Positive operators on two qubits: is AB + BA ≥ 0?

X, Y, Z are Pauli matrices, and a string is a product of them. Show that A and B are nonnegative, and decide whether AB + BA ≥ 0, as it would be for numbers.
  (a) A = 5 + Z₁ + Z₁X₂ + 3X₁Z₂; B = 9 + 3Z₁ + 4X₁X₂ − 4Z₂
  (b) A = 7 + 3Z₁ − Z₁X₂ − 4X₁Z₂; B = 6 − 3Z₁ + 2X₁X₂ + 2Z₂
  (c) A = 5 − 2Z₁ − Z₁X₂ − 2X₁Z₂; B = 6 − Z₁ − 4X₁X₂ + Z₂
  (d) A = 6 − Z₁ + 4Z₁X₂ − X₁Z₂; B = 7 + Z₁ − 3X₁X₂ + 3Z₂

Bounds are rounded outwards (lower ones down, upper ones up).

(a) A sum Σ aP of mutually anticommuting strings squares to Σ a², so it is at least −√(Σ a²). Splitting the terms into such groups,
  Z₁ + 3X₁Z₂ ≥ −√(1 + 9) = −√10
  Z₁X₂ ≥ −1
and A ≥ 4 − √10 ≥ 0.83. Likewise
  4X₁X₂ − 4Z₂ ≥ −√(16 + 16) = −4√2
  3Z₁ ≥ −3
and B ≥ 6 − 4√2 ≥ 0.34. If A and B commuted, that would settle it. But AB − BA = 8iY₁X₂ + 8iY₁ + 8iZ₁Y₂ − 18iY₁Z₂ + 24iY₂.

Anticommuting pairs drop out of the symmetric product: AB + BA = 96 − 8Z₁Z₂ + 48Z₁ + 6X₂ + 18Z₁X₂ − 24X₁ + 54X₁Z₂ + 40X₁X₂ − 40Z₂. The question is whether M = AB + BA = 96 + 2H is nonnegative, where H = −4Z₁Z₂ + 24Z₁ + 3X₂ + 9Z₁X₂ − 12X₁ + 27X₁Z₂ + 20X₁X₂ − 20Z₂.

Take the state (unnormalized, with Z = 1 on ↑):
  3|↑↑⟩ − 6|↓↑⟩ − 2|↓↓⟩ on sites 1 and 2, with ⟨X₁⟩ = ⟨X₁Z₂⟩ = −36/49, ⟨Z₁⟩ = −31/49, ⟨X₂⟩ = 24/49, ⟨Z₂⟩ = 41/49, ⟨X₁X₂⟩ = −12/49, ⟨Z₁X₂⟩ = −24/49, ⟨Z₁Z₂⟩ = −23/49
This gives ⟨H⟩ = −4·(−23/49) + 24·(−31/49) + 3·(24/49) + 9·(−24/49) − 12·(−36/49) + 27·(−36/49) + 20·(−12/49) − 20·(41/49) = −2396/49 ≤ −48.8979. Then ⟨M⟩ = 96 + 2·(−2396/49) = −88/49 ≤ −1.7959, so the inequality is false. M's least eigenvalue (uncertified) is about −2.101.

(b) Grouping the terms,
  3Z₁ − 4X₁Z₂ ≥ −√(9 + 16) = −5
  −Z₁X₂ ≥ −1
and A ≥ 1. Likewise
  −3Z₁ + 2X₁X₂ ≥ −√(9 + 4) = −√13
  2Z₂ ≥ −2
and B ≥ 4 − √13 ≥ 0.39. But AB − BA = 12iY₁X₂ − 4iY₁ + 4iZ₁Y₂ − 24iY₁Z₂ − 16iY₂.

Now AB + BA = 66 + 12Z₁Z₂ − 6Z₁ + 6X₂ − 12Z₁X₂ − 16X₁ − 48X₁Z₂ + 28X₁X₂ + 28Z₂. The question is whether M = AB + BA = 66 + 2H is nonnegative, where H = 6Z₁Z₂ − 3Z₁ + 3X₂ − 6Z₁X₂ − 8X₁ − 24X₁Z₂ + 14X₁X₂ + 14Z₂.

Take the state:
  |↑↑⟩ + 5|↑↓⟩ − 3|↓↓⟩ on sites 1 and 2, with ⟨X₁⟩ = −6/7, ⟨Z₁⟩ = 17/35, ⟨X₂⟩ = ⟨Z₁X₂⟩ = 2/7, ⟨Z₂⟩ = −33/35, ⟨X₁X₂⟩ = −6/35, ⟨X₁Z₂⟩ = 6/7, ⟨Z₁Z₂⟩ = −3/7
This gives ⟨H⟩ = 6·(−3/7) − 3·(17/35) + 3·(2/7) − 6·(2/7) − 8·(−6/7) − 24·(6/7) + 14·(−6/35) + 14·(−33/35) = −171/5 = −34.2. Then ⟨M⟩ = 66 + 2·(−34.2) = −2.4, so the inequality is false. M's least eigenvalue is about −2.588.

(c) Grouping the terms,
  −2Z₁ − 2X₁Z₂ ≥ −√(4 + 4) = −2√2
  −Z₁X₂ ≥ −1
and A ≥ 4 − 2√2 ≥ 1.17. Likewise
  −4X₁X₂ + Z₂ ≥ −√(16 + 1) = −√17
  −Z₁ ≥ −1
and B ≥ 5 − √17 ≥ 0.87. But AB − BA = 16iY₁X₂ + 8iY₁ + 2iZ₁Y₂ − 4iY₁Z₂ + 16iY₂.

Now AB + BA = 64 − 4Z₁Z₂ − 34Z₁ + 2X₂ − 12Z₁X₂ − 4X₁ − 24X₁Z₂ − 40X₁X₂ + 10Z₂. The question is whether M = AB + BA = 64 + 2H is nonnegative, where H = −2Z₁Z₂ − 17Z₁ + X₂ − 6Z₁X₂ − 2X₁ − 12X₁Z₂ − 20X₁X₂ + 5Z₂.

Take the state:
  |↑↑⟩ + 2|↑↓⟩ + |↓↑⟩ on sites 1 and 2, with ⟨X₁⟩ = ⟨X₁Z₂⟩ = 1/3, ⟨Z₁⟩ = ⟨X₂⟩ = ⟨X₁X₂⟩ = ⟨Z₁X₂⟩ = 2/3, ⟨Z₂⟩ = −1/3, ⟨Z₁Z₂⟩ = −2/3
This gives ⟨H⟩ = −2·(−2/3) − 17·(2/3) + 2/3 − 6·(2/3) − 2·(1/3) − 12·(1/3) − 20·(2/3) + 5·(−1/3) = −33. Then ⟨M⟩ = 64 + 2·(−33) = −2, so the inequality is false. M's least eigenvalue is about −2.458.

(d) Grouping the terms,
  −Z₁ − X₁Z₂ ≥ −√(1 + 1) = −√2
  4Z₁X₂ ≥ −4
and A ≥ 2 − √2 ≥ 0.58. Likewise
  −3X₁X₂ + 3Z₂ ≥ −√(9 + 9) = −3√2
  Z₁ ≥ −1
and B ≥ 6 − 3√2 ≥ 1.75. But AB − BA = 6iY₁X₂ − 24iY₁ − 24iZ₁Y₂ + 2iY₁Z₂ + 6iY₂.

Now AB + BA = 82 − 6Z₁Z₂ − 2Z₁ + 8X₂ + 56Z₁X₂ − 6X₁ − 14X₁Z₂ − 36X₁X₂ + 36Z₂. The question is whether M = AB + BA = 82 + 2H is nonnegative, where H = −3Z₁Z₂ − Z₁ + 4X₂ + 28Z₁X₂ − 3X₁ − 7X₁Z₂ − 18X₁X₂ + 18Z₂.

Take the state:
  5|↑↑⟩ − 6|↑↓⟩ + |↓↑⟩ + 6|↓↓⟩ on sites 1 and 2, with ⟨X₁⟩ = −31/49, ⟨Z₁⟩ = ⟨Z₁Z₂⟩ = 12/49, ⟨X₂⟩ = −24/49, ⟨Z₂⟩ = −23/49, ⟨X₁X₂⟩ = 24/49, ⟨X₁Z₂⟩ = 41/49, ⟨Z₁X₂⟩ = −36/49
This gives ⟨H⟩ = −3·(12/49) − 12/49 + 4·(−24/49) + 28·(−36/49) − 3·(−31/49) − 7·(41/49) − 18·(24/49) + 18·(−23/49) = −2192/49 ≤ −44.7346. Then ⟨M⟩ = 82 + 2·(−2192/49) = −366/49 ≤ −7.4693, so the inequality is false. M's least eigenvalue is about −7.722.